Beyond T2 with three-electron density matrices: methyldiazomethane (CH₃CHNN) with N1–N2 at 1.4 Å, (6e, 6o)

The model geometry is Cs, with these bond lengths in Å: N1–N2 1.14; C1–N2 1.29; C1–C2 1.50; C1–H1 1.08; C2–H2, C2–H4 1.10; C2–H3 1.10. Angles: N1–N2–C1 180°, N2–C1–C2 121°, H1–C1–C2 123°, H3–C2–C1 111°, H2–C2–C1 112°. Dihedrals: H2–C2–C1–N2 120°, N2–C1–C2–H3 0°, H1–C1–C2–H3 180°. From there N1–N2 is set to 1.4 Å, the pieces moving rigidly. H is the Coulomb Hamiltonian of 6 electrons in the 6 natural orbitals of a ¹A′ CASSCF/6-31G solution, with 12 inner orbitals (10 a′, 2 a″) kept full. This finite model is defined by its integrals in double precision, and its lower bounds say nothing about the continuum.

Orbitals (Cs labels; main atomic weights):
1 (a′): σ(N1–N2); N1 2p 45%, N2 2p 34%
2 (a″): mixed; N1 2p 78%, N2 2p 13%
3 (a′): π(N1–N2); N2 2p 57%, N1 2p 40%
4 (a′): π*(N1–N2); N1 2p 59%, N2 2p 38%
5 (a″): π*(N1–N2, C1–N2); N2 2p 35%, C1 2p 34%
6 (a′): σ*(N1–N2); N1 2p 51%, N2 2s 21%

The determinant Φ with occupations |222000⟩ lies at −186.6875 hartree. E is H's lowest singlet eigenvalue, in millihartree (mEh) from there, and −E will be called the correlation energy. How much of the gap that the two-electron conditions leave do the four three-electron conditions close, and which of them matter?

Energy bounds are rounded outwards (lower ones down, upper ones up). The gaps and percentages that follow come from the printed numbers, except the last sentence's shares, which are rounded to add up to 100%.

⟨H⟩ is linear in the one- and two-electron density matrices (the moments), so its minimum under conditions that every state obeys is a lower bound, here certified in interval arithmetic. The minimizing moments are called the optimum. With annihilators a, occupations n = a†a and their total N, ⟨B†B⟩ ≥ 0 for any linear combination B of monomials aa (D), a†a† (Q) or a†a (G). For aaa (T1) or a†aa (T2), the three-electron terms cancel in ⟨B†B + BB†⟩ ≥ 0. The moments are spin-invariant, and obey the sum rules ⟨X(N − 6)⟩ = ⟨XS_z⟩ = 0 for X = 1 or a†a.

Full CI (95 ¹A′ functions) gives a state Ψ with the leading weights |222000⟩ 0.885, |220200⟩ 0.039, |211110⟩ 0.021, |121101⟩ 0.015, |202020⟩ 0.014, |112011⟩ 0.0087. Ψ proves E ≤ −164.9409 and is numerically exact, so a lower bound's gap to that is its own slack. With two-electron moments alone:
conditions | E ≥ | gap | gap over −E | seconds
DQG | −175.37 | 10.4291 | 6.3% | 0.3
DQG+T1 | −171.26 | 6.3191 | 3.8% | 0.5
DQG+T1+T2 | −166.341 | 1.4001 | 0.85% | 1.8

T1 and T2 each ask only that a sum of two squares be positive. With three-electron moments as further unknowns, each square can be held positive alone: ⟨B†B⟩ ≥ 0 for B of type aaa (D3) and a†a†a† (Q3), which add up to T1, and a†aa (E3) and a†a†a (F3), which add up to T2. The sum rules, now also with X = a†a†aa, tie the 20 electron triples to the 15 pairs. The unknowns grow from 204 to 1,579, and the new conditions are matrices of these sizes, by spatial symmetry.
operators | a′ | a″
D3, Q3, spin 1/2 | 36 | 34
D3, Q3, spin 3/2 | 8 | 12
E3, F3, spin 1/2 | 112 | 104
E3, F3, spin 3/2 | 44 | 46

Each line below adds some of them to DQG+T1+T2. An eigenvalue is the least value of a condition's mean square over B with coefficients of norm 1, and the last column has those below −10⁻⁵ of the conditions left out, at the optimum found. That optimum is uncertified. Its three-electron moments do not enter ⟨H⟩ and need not be unique, so one violated inequality can sometimes be mended at no cost, even where the whole condition cannot.
added | E ≥ | gap over −E | share of the DQG+T1+T2 gap closed | seconds | eigenvalues
D3 and Q3 | −166.341 | 0.85% | 0% | 11 | E3 −0.014, F3 −0.015
E3 | −165.164 | 0.14% | 84% | 13 | D3 −0.00005, Q3 −0.00022, F3 −0.00040
F3 | −165.161 | 0.13% | 84% | 13 | D3 −0.00027, Q3 −0.00002, E3 −0.00061
E3 and F3 | −165.0636 | 0.074% | 91% | 16 | D3 −0.00001, Q3 −0.00001
all four | −165.0626 | 0.074% | 91% | 16 | –

With D3 and Q3, the optimum violates F3, for example on orbitals 1 [σ(N1–N2)], 2 [mixed], 3 [π(N1–N2)], 5 [π*(N1–N2, C1–N2)] and 6 [σ*(N1–N2)]. Take B₁ = a†₂↑a†₃↑a₆↓ and B₂ = a†₁↑a†₃↑a₅↓.
rounded mean of | Ψ | optimum
B₁†B₁ = (1−n₂↑)(1−n₃↑)n₆↓ = n₆↓ − n₂↑n₆↓ − n₃↑n₆↓ + n₂↑n₃↑n₆↓ | 0.00128 | 0.00033
B₂†B₂ = (1−n₁↑)(1−n₃↑)n₅↓ | 0.00121 | 0.00021
B₁†B₂ = −(1−n₃↑)a†₁↑a†₆↓a₅↓a₂↑ | 0.00025 | 0.00049
In the last column the cross term's size exceeds the Cauchy–Schwarz limit √(0.00033×0.00021) = 0.00026. For B = B₁ − B₂, ⟨B†B⟩ = 0.00033 + 0.00021 − 2×0.00049 = −0.00044, against 0.00199 in Ψ. T2 lets this pass, because the optimum's ⟨BB†⟩ is about 1.8, which makes up for it. Imposing this 2×2 block alone gains next to nothing.

With F3, the optimum violates E3, for example on orbitals 1 [σ(N1–N2)], 2 [mixed], 3 [π(N1–N2)], 4 [π*(N1–N2)], 5 [π*(N1–N2, C1–N2)] and 6 [σ*(N1–N2)]. Take B₁ = a†₄↓a₄↑a₃↑, B₂ = a†₄↓a₆↑a₁↑ and B₃ = a†₄↓a₅↑a₂↑.
rounded mean of | Ψ | optimum
B₁†B₁ = n₃↑n₄↑(1−n₄↓) = n₃↑n₄↑ − n₃↑n₄↑n₄↓ | 0.002528 | 0.002600
B₂†B₂ = n₁↑(1−n₄↓)n₆↑ | 0.001215 | 0.001223
B₃†B₃ = n₂↑(1−n₄↓)n₅↑ | 0.000658 | 0.000588
B₁†B₂ = (1−n₄↓)a†₃↑a†₄↑a₆↑a₁↑ | 0.000651 | 0.000638
B₁†B₃ = (1−n₄↓)a†₃↑a†₄↑a₅↑a₂↑ | 0.000393 | 0.000380
B₂†B₃ = (1−n₄↓)a†₁↑a†₆↑a₅↑a₂↑ | −0.000664 | −0.000671
For B = B₁ − 2B₂ − 3B₃, the last column gives ⟨B†B⟩ = 0.002600 + 4×0.001223 + 9×0.000588 − 4×0.000638 − 6×0.000380 − 12×0.000671 = −0.000100, against 0.000380 in Ψ. T2 lets this pass, because the optimum's ⟨BB†⟩ is about 0.0068, which makes up for it. Imposing this 3×3 block alone gains next to nothing.

The optima can be compared with Ψ. In this selection, n with no arrow counts both spins, and S is an orbital's spin.
rounded mean of | Ψ | all four | DQG+T1+T2 | DQG
n₁ | 1.956 | 1.955 | 1.954 | 1.950
n₂ | 1.927 | 1.926 | 1.923 | 1.910
n₃ | 1.871 | 1.871 | 1.870 | 1.850
n₄ | 0.132 | 0.132 | 0.133 | 0.156
n₅ | 0.070 | 0.070 | 0.074 | 0.084
n₆ | 0.045 | 0.045 | 0.046 | 0.050
a†₄↑a†₄↓a₃↓a₃↑ | −0.198 | −0.198 | −0.198 | −0.220
a†₅↑a†₅↓a₂↓a₂↑ | −0.125 | −0.125 | −0.128 | −0.146
a†₆↑a†₆↓a₁↓a₁↑ | −0.086 | −0.086 | −0.088 | −0.099
S₃·S₄ | −0.021 | −0.021 | −0.020 | −0.017
S₂·S₅ | −0.019 | −0.019 | −0.019 | −0.016

So −165.0626 ≤ E ≤ −164.9409. The three-electron conditions divide the gap by about 1.4001/0.1217 = 12, for 8.9 times the run time. What is left is the sum of the certificate's squares in Ψ. In the one found, before rounding, F3 holds 51%, E3 holds 47% and the others 2%.